The total spin of the ground state of a Heisenberg magnet on a graph of seven sites and nine bonds

Site i has spin sᵢ and spin vector Sᵢ (ħ = 1). How large can the total spin of a ground state be, and how much does a larger spin cost?
  (a) H = 2S₁·S₂ + S₂·S₃ + S₂·S₄ + 3S₂·S₅ + 2S₃·S₅ + S₄·S₅ + 3S₄·S₆ + S₅·S₇ + 2S₆·S₇, with all spins 1/2
  (b) H = 3S₁·S₂ + 5S₂·S₃ + 2S₂·S₄ + 3S₂·S₅ + 2S₃·S₅ + 5S₄·S₅ + 5S₄·S₆ + 5S₅·S₇ + 2S₆·S₇, with all spins 1/2

Bounds are rounded outwards (lower ones down, upper ones up). Percentages come from the rounded numbers as printed.

(a) First take 4a − 3b + 3c − 2d, where a = (1,2)(3,5)(4,6), b = (1,2)(3,5)(6,7), c = (1,3)(2,5)(4,6), d = (1,2)(4,6)(5,7) are products of singlets (↑↓ − ↓↑)/√2, with the free spin up. Between two of them, Sᵢ·Sⱼ is −3/4 or 3/4 times the overlap if their bonds link i to j in an odd or even number of steps, and otherwise 0. So
  ⟨a|H|a⟩ = (3/4)(−2 − 2 − 3) = −21/4
  ⟨a|b⟩ = −1/2, ⟨a|H|b⟩ = (−3/8)(−2 − 2 − 3 − 2) = 27/8
  ⟨a|c⟩ = 1/2, ⟨a|H|c⟩ = (3/8)(−2 + 1 − 3 − 2 − 3) = −27/8
  ⟨a|d⟩ = −1/2, ⟨a|H|d⟩ = (−3/8)(−2 − 2 − 3 − 1) = 3
  ⟨b|H|b⟩ = (3/4)(−2 − 2 − 2) = −9/2
  ⟨b|c⟩ = −1/4, ⟨b|H|c⟩ = (−3/16)(−2 + 1 − 3 − 2 − 3 − 2) = 33/16
  ⟨b|d⟩ = 1/4, ⟨b|H|d⟩ = (3/16)(−2 − 2 − 1 − 3 − 1 − 2) = −33/16
  ⟨c|H|c⟩ = (3/4)(−3 − 3) = −9/2
  ⟨c|d⟩ = −1/4, ⟨c|H|d⟩ = (−3/16)(−2 + 1 − 3 − 2 − 3 − 1) = 15/8
  ⟨d|H|d⟩ = (3/4)(−2 − 3 − 1) = −9/2
and ⟨H⟩ = [16·(−21/4) − 24·(27/8) + 24·(−27/8) − 16·3 + 9·(−9/2) − 18·(33/16) + 12·(−33/16) + 9·(−9/2) − 12·(15/8) + 4·(−9/2)]/[16 − 24·(−1/2) + 24·(1/2) − 16·(−1/2) + 9 − 18·(−1/4) + 12·(1/4) + 9 − 12·(−1/4) + 4] = −3819/644 ≤ −5.9301.

If the spins of two groups of sites add up to p ≥ q, the scalar product of their spin vectors is at least −q(p + 1). Over all pairs of a group with total spin S, Σ Sᵢ·Sⱼ = [S(S+1) − Σ sᵢ(sᵢ+1)]/2. Two groups of sites whose spins add up to p and q have, at total spin S, a scalar product of at least [S(S+1) − p(p+1) − q(q+1)]/2. When a block's field μ equals one of its allowed values of S, S(S+1)/2 − μS is least there. A multiplet of spin 3/2 or more has a member with Σᵢ Sᵢᶻ ≥ 3/2. On it, write H as the sum of the left sides in
  (4/3)[S₁·S₂ − (S₁ + S₂)ᶻ] ≥ (4/3)[(2 − 2·(3/4))/2 − 1] = −1
  (1/3)[S₃·S₅ − (S₃ + S₅)ᶻ] ≥ (1/3)[(2 − 2·(3/4))/2 − 1] = −1/4
  S₄·S₆ − (S₄ + S₆)ᶻ ≥ (2 − 2·(3/4))/2 − 1 = −3/4
  (2/3)S₂·(S₁ + S₅) ≥ −(2/3)·(1/2)·2 = −2/3
  (1/3)S₅·(S₂ + S₇) ≥ −(1/3)·(1/2)·2 = −1/3
  (2/3)[S₅·(S₃ + S₇) − (3/2)(S₃ + S₅ + S₇)ᶻ] ≥ (2/3)[(15/4 − 3/4 − 2)/2 − 9/4] = −7/6
  (16/9)S₆·(S₄ + S₇) ≥ −(16/9)·(1/2)·2 = −16/9
  (2/9)[S₆·(S₄ + S₇) − (3/2)(S₄ + S₆ + S₇)ᶻ] ≥ (2/9)[(15/4 − 3/4 − 2)/2 − 9/4] = −7/18
  S₂·S₃ + S₂·S₅ + S₃·S₅ ≥ (3/4 − 3·(3/4))/2 = −3/4
  S₂·S₄ + S₂·S₅ + S₄·S₅ ≥ −3/4
  (4/3)Σᵢ Sᵢᶻ ≥ 2
The shared terms add up: 4/3 + 2/3 = 2 for S₁·S₂; −4/3 + 4/3 = 0 for S₁ᶻ, S₂ᶻ; 1/3 + 2/3 + 1 = 2 for S₃·S₅; −1/3 − (2/3)·(3/2) + 4/3 = 0 for S₃ᶻ, S₅ᶻ; 1 + 16/9 + 2/9 = 3 for S₄·S₆; −1 − (2/9)·(3/2) + 4/3 = 0 for S₄ᶻ, S₆ᶻ; 2/3 + 1/3 + 1 + 1 = 3 for S₂·S₅; 1/3 + 2/3 = 1 for S₅·S₇; −(2/3)·(3/2) − (2/9)·(3/2) + 4/3 = 0 for S₇ᶻ; 16/9 + 2/9 = 2 for S₆·S₇. So its energy is at least −35/6 ≥ −5.8334.

Every ground state therefore has spin 1/2, and reaching spin 3/2 costs at least −35/6 + 3819/644 = 187/1932 ≥ 0.0967. Numerically (uncertified) the two energies are −6.087 and −5.022, so that is 9.1% of the true cost.

(b) First take −2a + 4b + 3c, where a = (1,2)(4,6)(5,7), b = (2,3)(4,6)(5,7), c = (2,3)(4,5)(6,7). So
  ⟨a|H|a⟩ = (3/4)(−3 − 5 − 5) = −39/4
  ⟨a|b⟩ = −1/2, ⟨a|H|b⟩ = (−3/8)(−3 − 5 − 5 − 5) = 27/4
  ⟨a|c⟩ = −1/4, ⟨a|H|c⟩ = (−3/16)(−3 − 5 − 5 − 5 − 5 − 2) = 75/16
  ⟨b|H|b⟩ = (3/4)(−5 − 5 − 5) = −45/4
  ⟨b|c⟩ = 1/2, ⟨b|H|c⟩ = (3/8)(−5 − 5 − 5 − 5 − 2) = −33/4
  ⟨c|H|c⟩ = (3/4)(−5 − 5 − 2) = −9
and ⟨H⟩ = [4·(−39/4) − 16·(27/4) − 12·(75/16) + 16·(−45/4) + 24·(−33/4) + 9·(−9)]/[4 − 16·(−1/2) − 12·(−1/4) + 16 + 24·(1/2) + 9] = −2649/208 ≤ −12.7355.

A multiplet of spin 3/2 or more has a member with Σᵢ Sᵢᶻ ≥ 3/2. On it, write H as the sum of the left sides in
  2[S₄·S₆ − (S₄ + S₆)ᶻ] ≥ 2[(2 − 2·(3/4))/2 − 1] = −3/2
  2[S₅·S₇ − (S₅ + S₇)ᶻ] ≥ −3/2
  (8/3)[S₂·(S₁ + S₃) − (3/2)(S₁ + S₂ + S₃)ᶻ] ≥ (8/3)[(15/4 − 3/4 − 2)/2 − 9/4] = −14/3
  (1/3)S₂·(S₁ + S₃ + S₄) ≥ −(1/3)·(1/2)·(5/2) = −5/12
  (1/3)S₄·(S₅ + S₆) ≥ −1/3
  (2/3)S₄·(S₂ + S₅ + S₆) ≥ −(2/3)·(1/2)·(5/2) = −5/6
  S₅·(S₄ + S₇) ≥ −(1/2)·2 = −1
  2[(S₄ + S₇)·(S₅ + S₆) − (S₄ + S₅ + S₆ + S₇)ᶻ] ≥ 2[(2 − 2·2)/2 − 1] = −4
  2[S₂·S₃ + S₂·S₅ + S₃·S₅] ≥ 2(3/4 − 3·(3/4))/2 = −3/2
  S₂·S₄ + S₂·S₅ + S₄·S₅ ≥ −3/4
  4Σᵢ Sᵢᶻ ≥ 6
Here 2 + 1/3 + 2/3 + 2 = 5 for S₄·S₆; −2 − 2 + 4 = 0 for S₄ᶻ, S₆ᶻ, S₅ᶻ, S₇ᶻ; 2 + 1 + 2 = 5 for S₅·S₇; 8/3 + 1/3 = 3 for S₁·S₂; 8/3 + 1/3 + 2 = 5 for S₂·S₃; −(8/3)·(3/2) + 4 = 0 for S₂ᶻ, S₁ᶻ, S₃ᶻ; 1/3 + 2/3 + 1 = 2 for S₂·S₄; 1/3 + 2/3 + 1 + 2 + 1 = 5 for S₄·S₅; 2 + 1 = 3 for S₂·S₅. So its energy is at least −21/2 = −10.5.

Every ground state therefore has spin 1/2, and reaching spin 3/2 costs at least −21/2 + 2649/208 = 465/208 ≥ 2.2355. Numerically the two energies are −12.949 and −8.959, so that is 56% of the true cost.